One electron on the bare nuclei of C₄H₄N₂O₂ (SMILES O=CNc1ncco1)

The 12 nuclei of C₄H₄N₂O₂ are fixed by this idealized Z-matrix, in bohr and degrees:
O1
C2 O1 2.3
N3 C2 2.6 O1 129.5
C4 N3 2.55 C2 123.5 O1 0
N5 C4 2.5 N3 125 C2 180
C6 N5 2.6 C4 103.5 N3 180
C7 C6 2.6 N5 110 C4 0
O8 C7 2.55 C6 108 N5 0
H9 C2 2.1 O1 120.5 N3 180
H10 N3 1.9 C2 121 O1 180
H11 C6 2.05 N5 122 C4 180
H12 C7 2.05 C6 135.5 N5 180
One nonrelativistic electron in ℝ³ has H = −½Δ − Σ Zᵢ/rᵢ in atomic units. We enclose the deepest levels of this ion, C₄H₄N₂O₂⁵⁷⁺.

Bounds are rounded outwards (lower ones down, upper ones up). Percentages come from the printed numbers.

Near a nucleus Z, the other 11 attract by Φ + U₁ + U₂ + …, where the multipole Uₗ has the angular mean square (Mₗrˡ)²/(2l+1), so M₁ is the field. Its 1s level should be near e = −Z²/2 − Φ. Distances are shown rounded, but all sums use them unrounded.
O1: Φ = 6/2.3 + 7/4.43 + 6/5.48 + 7/7.98 + 6/9.01 + 6/7.65 + 8/5.12 + 1/3.82 + 1/6.08 + 1/11.1 + 1/8.60 ≈ 9.804, so e ≈ −41.804. The fields, 1.1 from C2, 0.36 from N3, 0.31 from O8, 0.20 from C4 and 7 more, combine to M₁ = 2.00; M₂ = 0.550 and M₃ = 0.220.
C2: Φ = 8/2.3 + 7/2.6 + 6/4.54 + 7/6.87 + 6/8.49 + 6/7.80 + 8/5.33 + 1/2.1 + 1/3.93 + 1/10.5 + 1/9.21 ≈ 12.425, so e ≈ −30.425. The fields, 1.5 from O1, 1.0 from N3, 0.29 from C4, 0.28 from O8 and 7 more, combine to M₁ = 1.67; M₂ = 0.803 and M₃ = 0.394.
N3: Φ = 8/4.43 + 6/2.6 + 6/2.55 + 7/4.48 + 6/6.50 + 6/6.51 + 8/4.48 + 1/3.86 + 1/1.9 + 1/8.38 + 1/8.30 ≈ 12.683, so e ≈ −37.183. The fields, 0.92 from C4, 0.89 from C2, 0.41 from O1, 0.40 from O8 and 7 more, combine to M₁ = 1.50; M₂ = 0.641 and M₃ = 0.294.
C4: Φ = 8/5.48 + 6/4.54 + 7/2.55 + 7/2.5 + 6/4.01 + 6/4.07 + 8/2.60 + 1/6.26 + 1/3.78 + 1/5.97 + 1/5.99 ≈ 15.134, so e ≈ −33.134. The fields, 1.2 from O8, 1.1 from N5, 1.1 from N3, 0.37 from C6 and 7 more, combine to M₁ = 0.619; M₂ = 0.856 and M₃ = 0.383.
N5: Φ = 8/7.98 + 6/6.87 + 7/4.48 + 6/2.5 + 6/2.6 + 6/4.26 + 8/4.28 + 1/8.34 + 1/4.81 + 1/4.08 + 1/6.29 ≈ 12.158, so e ≈ −36.658. The fields, 0.96 from C4, 0.89 from C6, 0.44 from O8, 0.35 from N3 and 7 more, combine to M₁ = 2.19; M₂ = 0.543 and M₃ = 0.240.
C6: Φ = 8/9.01 + 6/8.49 + 7/6.50 + 6/4.01 + 7/2.6 + 6/2.6 + 8/4.17 + 1/10.3 + 1/7.25 + 1/2.05 + 1/4.31 ≈ 12.045, so e ≈ −30.045. The fields, 1.0 from N5, 0.89 from C7, 0.46 from O8, 0.37 from C4 and 7 more, combine to M₁ = 2.03; M₂ = 0.564 and M₃ = 0.259.
C7: Φ = 8/7.65 + 6/7.80 + 7/6.51 + 6/4.07 + 7/4.26 + 6/2.6 + 8/2.55 + 1/9.81 + 1/7.84 + 1/4.19 + 1/2.05 ≈ 12.407, so e ≈ −30.407. The fields, 1.2 from O8, 0.89 from C6, 0.39 from N5, 0.36 from C4 and 7 more, combine to M₁ = 2.11; M₂ = 0.607 and M₃ = 0.290.
O8: Φ = 8/5.12 + 6/5.33 + 7/4.48 + 6/2.60 + 7/4.28 + 6/4.17 + 6/2.55 + 1/7.39 + 1/6.14 + 1/6.16 + 1/3.92 ≈ 12.703, so e ≈ −44.703. The fields, 0.92 from C7, 0.89 from C4, 0.38 from N5, 0.35 from N3 and 7 more, combine to M₁ = 1.76; M₂ = 0.561 and M₃ = 0.214.

Cutting space into disjoint balls and their exterior, with Neumann conditions, lowers every level. For a nucleus alone in a ball of radius d, the slopes of hydrogen's regular s and p solutions at Zd give floors, in units of Z²: O (d = 0.7) has its first two levels above −0.503×64 and −0.181×64; N (d = 0.8) has its first two levels above −0.503×49 and −0.181×49; C (d = 0.8) has its first two levels above −0.509×36 and −0.193×36; H (d = 0.6) has no level under −2.557. In C4's ball the others attract by at most Σ Z/(distance − 0.8) ≈ 8/4.68 + 6/3.74 + 7/1.75 + 7/1.7 + 6/3.21 + 6/3.27 + 8/1.80 + 1/5.46 + 1/2.98 + 1/5.17 + 1/5.19, which rounds up to 20.5. The exterior's potential is harmonic, so it is lowest on some ball's surface. For each ball, here are that attraction, the floors under its first two levels, and the floor under the potential on its surface.
ball | others | first | second | surface
O1 | 12.0 | −44.2 | −23.6 | −23.5
C2 | 16.7 | −35.1 | −23.7 | −24.2
N3 | 16.7 | −41.4 | −25.6 | −25.5
C4 | 20.5 | −38.9 | −27.5 | −28.0
N5 | 15.8 | −40.5 | −24.7 | −24.6
C6 | 15.8 | −34.2 | −22.8 | −23.3
C7 | 16.4 | −34.8 | −23.4 | −23.9
O8 | 15.9 | −48.1 | −27.5 | −27.4
H10 (the worst H) | 15.9 | −18.5 | – | −17.6
So at most 8 levels lie under ρ = −28, set by C4's surface, and the ground energy is at least −48.1, against −1682 for the united atom.

With that count, Temple's lower bound lies about σ²/(−28 − e) under the energy of a trial function with variance σ². A plain 1s has σ² ≈ M₁²/Z² + 9M₂²/2Z⁴ + 45M₃²/Z⁶. The factor 1 + Σ Uₗ(1/(lZ²) + r/((l+1)Z)), over l ≤ L, cancels those multipoles and gains about 9M₁²/4Z⁴ + 15M₂²/2Z⁶ + 525M₃²/8Z⁸.
O1: σ² ≈ 2.00²/64 + 0.550²/910 + 0.220²/5825 ≈ 0.063, and with every remainder bounded it is at most 0.063, costing 0.063/13.8 = 0.0046. Polarizing gains 0.0022 + 8.7×10⁻⁶ + 1.9×10⁻⁷, and leaves σ² ≤ 0.00051, 5.1×10⁻⁵, 3.9×10⁻⁵ for L = 1, 2, 3.
C2: σ² ≈ 1.67²/36 + 0.803²/288 + 0.394²/1037 ≈ 0.080, and with every remainder bounded it is at most 0.081, costing 0.081/2.43 = 0.033. Polarizing gains 0.0048 + 0.00010 + 6.1×10⁻⁶, and leaves σ² ≤ 0.0028, 0.00048, 0.00026 for L = 1, 2, 3.
N3: σ² ≈ 1.50²/49 + 0.641²/534 + 0.294²/2614 ≈ 0.047, and with every remainder bounded it is at most 0.047, costing 0.047/9.18 = 0.0051. Polarizing gains 0.0021 + 2.6×10⁻⁵ + 9.8×10⁻⁷, and leaves σ² ≤ 0.00092, 8.2×10⁻⁵, 4.0×10⁻⁵ for L = 1, 2, 3.
C4: σ² ≈ 0.619²/36 + 0.856²/288 + 0.383²/1037 ≈ 0.013, and with every remainder bounded it is at most 0.014, costing 0.014/5.13 = 0.0027. Polarizing gains 0.00067 + 0.00012 + 5.7×10⁻⁶, and leaves σ² ≤ 0.0029, 0.00019, 2.8×10⁻⁵ for L = 1, 2, 3.
N5: σ² ≈ 2.19²/49 + 0.543²/534 + 0.240²/2614 ≈ 0.098, and with every remainder bounded it is at most 0.099, costing 0.099/8.66 = 0.011. Polarizing gains 0.0045 + 1.9×10⁻⁵ + 6.6×10⁻⁷, and leaves σ² ≤ 0.00090, 0.00019, 0.00016 for L = 1, 2, 3.
C6: σ² ≈ 2.03²/36 + 0.564²/288 + 0.259²/1037 ≈ 0.12, and with every remainder bounded it is at most 0.12, costing 0.12/2.05 = 0.059. Polarizing gains 0.0072 + 5.1×10⁻⁵ + 2.6×10⁻⁶, and leaves σ² ≤ 0.0022, 0.00052, 0.00044 for L = 1, 2, 3.
C7: σ² ≈ 2.11²/36 + 0.607²/288 + 0.290²/1037 ≈ 0.13, and with every remainder bounded it is at most 0.13, costing 0.13/2.41 = 0.054. Polarizing gains 0.0077 + 5.9×10⁻⁵ + 3.3×10⁻⁶, and leaves σ² ≤ 0.0025, 0.00063, 0.00052 for L = 1, 2, 3.
O8: σ² ≈ 1.76²/64 + 0.561²/910 + 0.214²/5825 ≈ 0.049, and with every remainder bounded it is at most 0.049, costing 0.049/16.7 = 0.0029. Polarizing gains 0.0017 + 9.0×10⁻⁶ + 1.8×10⁻⁷, and leaves σ² ≤ 0.00041, 3.3×10⁻⁵, 2.3×10⁻⁵ for L = 1, 2, 3.

Lehmann's method treats the 8 functions together: if (H−λ)(H−ρ) is negative on the span of m of them, m levels lie between λ and ρ. Terms between sites are bounded by Cauchy–Schwarz. This and Ritz's upper bounds take 1.3 s of interval arithmetic. The table has each level's enclosure without polarization, its widths before rounding as L grows, and the best enclosure.
level | near | L=0 | widths at L=1, 2, 3 | best | width/Φ
1 | O8 | [−44.7060, −44.7030] | 2×10⁻⁵, 2×10⁻⁶, 1×10⁻⁶ | [−44.704720, −44.704718] | 2×10⁻⁵%
2 | O1 | [−41.8087, −41.8040] | 4×10⁻⁵, 3×10⁻⁶, 2×10⁻⁶ | [−41.806270, −41.806267] | 3×10⁻⁵%
3 | N3 | [−37.1878, −37.1826] | 0.0001, 8×10⁻⁶, 4×10⁻⁶ | [−37.184748, −37.184743] | 4×10⁻⁵%
4 | N5 | [−36.670, −36.657] | 0.0001, 2×10⁻⁵, 2×10⁻⁵ | [−36.66218, −36.66215] | 0.0002%
5 | C4 | [−33.1364, −33.1337] | 0.0006, 4×10⁻⁵, 6×10⁻⁶ | [−33.134502, −33.134494] | 5×10⁻⁵%
6 | C2 | [−30.460, −30.425] | 0.001, 0.0002, 0.0001 | [−30.43051, −30.43040] | 0.0009%
7 | C7 | [−30.460, −30.407] | 0.001, 0.0002, 0.0002 | [−30.4154, −30.4151] | 0.002%
8 | C6 | [−30.103, −30.045] | 0.001, 0.0002, 0.0002 | [−30.0529, −30.0526] | 0.002%

The O levels spread over at least 2.89, from O8 up to O1. The N levels spread over at least 0.522, from N3 up to N5. The C levels spread over at least 3.08, from C4 up to C6. To more digits C7's e is in [−30.4072921, −30.4072920], so level 7 lies between 0.00780 and 0.00811 below it. The balls' −48.1 was 7.6% too low.